Classical Heisenberg spins on the triangular lattice, with J₁, J₄ and J₅

The infinite triangular lattice consists of the integer points (x, y), with metric R² = x² + xy + y². Each site has a classical unit vector S in three dimensions, and H = Σ J Sᵢ·Sⱼ, counting each pair once, with couplings labelled by symmetry class.

class | R² | example | pairs per site
1 | 1 | (0,0) to (1,0) | 3
4 | 7 | (0,0) to (2,1) | 6
5 | 9 | (0,0) to (3,0) | 3

Bound the ground-state energy per site, E₀, for (J₁, J₄, J₅) = (−12, −3, 1), (8, −4, −7), (12, 1, 1) and (6, 2, 5).

Decimal bounds are rounded outwards (lower ones down, upper ones up). The field that saturates the spins is rounded up, and gaps come from the printed bounds.

The Luttinger–Tisza method relaxes |S| = 1 on every site to ⟨|S|²⟩ = 1 on average. The energy is then a quadratic form in Fourier modes, so E₀ ≥ min λ(k), where λ is Λ = ½ Σ J e^(ik·r), summed over the separations r. Here k·r = ux + vy.
Λ = J₁(cos u + cos(u−v) + cos v) + J₄(cos(3u−v) + cos(3u−2v) + cos(2u+v) + cos(2u−3v) + cos(u+2v) + cos(u−3v)) + J₅(cos 3u + cos(3u−3v) + cos 3v)

Symmetric points of the zone give:
k₁ = (0°, 0°): 3J₁ + 6J₄ + 3J₅
k₂ = (180°, 0°): −J₁ − 2J₄ − J₅
k₃ = (−120°, 120°): (6J₅ − 3J₁ − 6J₄)/2

For (−12, −3, 1), in terms of each class's mean C = ⟨Sᵢ·Sⱼ⟩, the energy per site is E = −36C₁ − 18C₄ + 3C₅ ≥ −57. A squared sum of the spins a, b, c, … of a cluster is never negative, and averaging it over the cluster's symmetry images constrains these means. Brackets give the classes of its pairs. Elaborate squares can do better than simple ones, but are listed only where they match the best bound from λ.
On the triangle a (0,0), b (3,0), c (0,1) [ac in class 1; bc in 4; ab in 5], ⟨|2c − a − b|²⟩ = 6 − 4C₁ − 4C₄ + 2C₅, so L₁ = 3 − 2C₁ − 2C₄ + C₅ ≥ 0. So E + 51 = 3L₁ + 30(1 − C₁) + 12(1 − C₄) ≥ 0.
In floating point, λ = −51, 17, 30 at the symmetric points. The least found is −51, at k₁.
Collinear spins at azimuth k·r on the site at r, with k = (0°, 0°), all at polar angle 90° (as whenever none is given), have C = (1, 1, 1) and E = −51. So E₀ = −51. Relative to the size of the upper bound, the gaps were 12% (bonds) and 0 (squares).

For (8, −4, −7), E = 24C₁ − 24C₄ − 21C₅ ≥ −69.
On the 6-site cluster a (0,−1), b (−1,0), c (1,0), d (2,0), e (1,1), f (0,2) [ab, cd, ce, de, ef in 1; ac, cf in a further class 2, with R² = 3; bc, df in a further class 3, with R² = 4; ad, ae, be, bf in 4; af, bd in 5], ⟨|c + d + e + f − a − b|²⟩ = 6 + 10C₁ − 8C₄ − 4C₅, so L₂ = 3 + 5C₁ − 4C₄ − 2C₅ ≥ 0.
On the parallelogram a (0,−1), b (−1,0), c (2,0), d (1,1) [ab, cd in 1; ac, ad, bd in 4; bc in 5], ⟨|c + d − a − b|²⟩ = 4 + 4C₁ − 6C₄ − 2C₅, so L₃ = 2 + 2C₁ − 3C₄ − C₅ ≥ 0. So E + 195/7 = (24/7)L₂ + (24/7)L₃ + (75/7)(1 − C₅) ≥ 0.
Here λ = −21, 7, −21 at the symmetric points. A numerical search suggests the line k = (q, 0). Along it, with t = cos q, λ = −88t³ − 16t² + 74t + 9, which is least at t = −0.5935. The least found is −22.1580, at k = (126.4°, 0°). A grid of N steps along each reciprocal period misses at most B(2π/N)²/8, where B sums bounds on Λ's second derivatives in those phases. With B = 508, the grids N = 8, 64, 8192 (refined only where needed, in interval arithmetic) have the least λ = −21, −21.9604, −22.15796, and so prove E₀ ≥ −60.2, −22.58, −22.1580.
Coplanar spins with k = (126.4°, 0°) have C = (−0.062279, 0.018416, 0.962918) and E ≤ −22.1579. So −22.1580 ≤ E₀ ≤ −22.1579. The gaps were 211% (bonds), 26% (squares) and 0.00045% (Luttinger–Tisza, all from the grid and rounding). The lower bound used only ⟨|S|²⟩ = 1, so it holds for every mode. The uniform mode has eigenvalue −21, so at magnetization M, E ≥ −22.1580 + 1.158M², and a field h ≥ 2.32, which adds −hM, saturates the spins.

For (12, 1, 1), E = 36C₁ + 6C₄ + 3C₅ ≥ −45.
On (0,0), (1,0), (0,1) [all pairs in class 1], ⟨|a + b + c|²⟩ = 3 + 6C₁, so L₄ = 1 + 2C₁ ≥ 0.
On a (2,−1), b (0,0), c (1,0), d (3,0), e (0,1), f (1,1), g (0,2) [ac, bc, be, ce, cf, ef, eg, fg in 1; ab, ad, af, bf, cg, df in 2; ae, bg, cd in 3; ag, de, dg in 4; bd in 5], ⟨|b + c + d + 2e + f + g − a|²⟩ = 10 + 20C₁ + 4C₄ + 2C₅, so L₅ = 5 + 10C₁ + 2C₄ + C₅ ≥ 0. So E + 18 = 3L₄ + 3L₅ ≥ 0.
Here λ = 45, −15, −18 at the symmetric points. The least found is −18, at k₃.
Coplanar spins with k = (120°, −120°) have C = (−1/2, −1/2, 1) and E = −18. So E₀ = −18. The gaps were 150% (bonds) and 0 (squares).

For (6, 2, 5), E = 18C₁ + 12C₄ + 15C₅ ≥ −45.
On the sites of L₃, ⟨|a + b + c + d|²⟩ = 4 + 4C₁ + 6C₄ + 2C₅, so L₆ = 2 + 2C₁ + 3C₄ + C₅ ≥ 0.
On (0,0), (3,0), (0,3) [all pairs in class 5], ⟨|a + b + c|²⟩ = 3 + 6C₅, so L₇ = 1 + 2C₅ ≥ 0. So E + 228/13 = (15/13)L₅ + (42/13)L₆ + (69/13)L₇ ≥ 0.
Here λ = 45, −15, 0 at the symmetric points. A numerical search suggests the line k = (180° + q, 2q). Along it, with t = cos q, λ = 160t⁶ − 64t⁵ − 208t⁴ + 40t³ + 70t² − 6t − 7, which is least at t = 0.9454. The least found is −16.5640, at k = (199°, 38°). With B = 316, the grids N = 8, 64, 8192 have the least λ = −15, −16.5029, −16.5640, and so prove E₀ ≥ −39.4, −16.89, −16.5641.
Coplanar spins with k = (−161°, 38°) have C = (−0.367675, −0.205480, −0.498672) and E ≤ −16.5639. So −16.5641 ≤ E₀ ≤ −16.5639. The gaps were 172% (bonds), 5.9% (squares) and 0.0012% (Luttinger–Tisza, all from the grid and rounding).